Ground state of 10 particles with the Coulomb repulsion 1/r on a ring torus

10 identical classical particles lie on the torus (ρ − 1.5)² + z² = 1 (ρ is the distance from the z axis). Each of the 45 pairs adds v = 1/r, with r the straight-line distance. Enclose the lowest energy E₀ over all configurations.

Bounds are rounded outwards (lower ones down, upper ones up). Gaps come from the printed bounds.

The tangent in r² at r = 3.73 gives v ≥ 0.40214 − 0.0096349r² (rounded outwards). All points lie in a ball of squared radius 6.25, so Σ_pairs r² ≤ 625, and E₀ ≥ 12.07. A regular 10-gon at ρ = 2.5 has the distances 1.545, 2.939, 4.045, 4.755, 5. Unrounded, they give v = 0.6472, 0.3403, 0.2472, 0.2103, 0.2000, so E₀ ≤ 15.450.

The best of 600 numerical descents (point group D5d), with its particles grouped by place on the meridian, and with distances and energies from the unrounded positions:
particles | ρ | z | azimuths φ (°) | nearest r | Σv within
5 | 2.284 | 0.621 | 0 72 144 216 288 | 1.88 | 3.01363
5 | 2.284 | −0.621 | 36 108 180 252 324 | 1.88 | 3.01363
Pairs between rows add 8.93971. The total, verified and rounded up, gives E₀ ≤ 14.9670.

Let K(x, x′) = Σ_m K_m(s, s′) cos m(φ − φ′), s being the place on the meridian. If each K_m is a positive semidefinite form in a few functions of s, then Σ_ij K, with i = j included, is a sum of squares. Subtracting it and sharing the one-body terms among the pairs gives E₀ ≥ 45 min [v − 2K(x, x′) + W(x) + W(x′)] with W = −K(x, x)/9. With functions adapted to the trial configuration above, a semidefinite program picks K at sampled positions, and the minimum is then bounded rigorously on small cells that cover all positions. Its dual, the relaxed optimum, is a pair distribution that no configuration need have. The table gives its (uncertified) particle count and mean z in zones cut midway between the rows above, omitting zones with under 0.01 and merging neighbours whose means nearly coincide. Gaps are relative to 10a|v′(a)| = 5.32, with a = 1.88 the median nearest distance.
functions for m = 0, 1, … | relaxed optimum | lower bound | gap | seconds
3 1 1 | 10 at 0.01 | 13.58 | 26% | 7.1
4 2 2 1 | 7.37 at 0.1, 2.63 at −0.28 | 14.428 | 10% | 7.6
6 4 3 2 1 1 | 4.99 at 0.6, 5.01 at −0.6 | 14.9571 | 0.19% | 12
8 7 5 4 3 2 1 1 | 5 at 0.62, 5 at −0.62 | 14.9655 | 0.028% | 15

A harmonic costs nothing on a thin ring where its own sum vanishes. On the trial's first row of 5, the unrounded angles give Σ_ij cos m(φ − φ′) = 0, 0, 0, 0, 25, 0, 0 for m = 1 to 7. Most of the best kernel's gap of 0.0015 is lost in passing from sampled positions to whole cells.

In all, 14.9655 ≤ E₀ ≤ 14.9670, a gap of 0.028% against the tangent's 54%.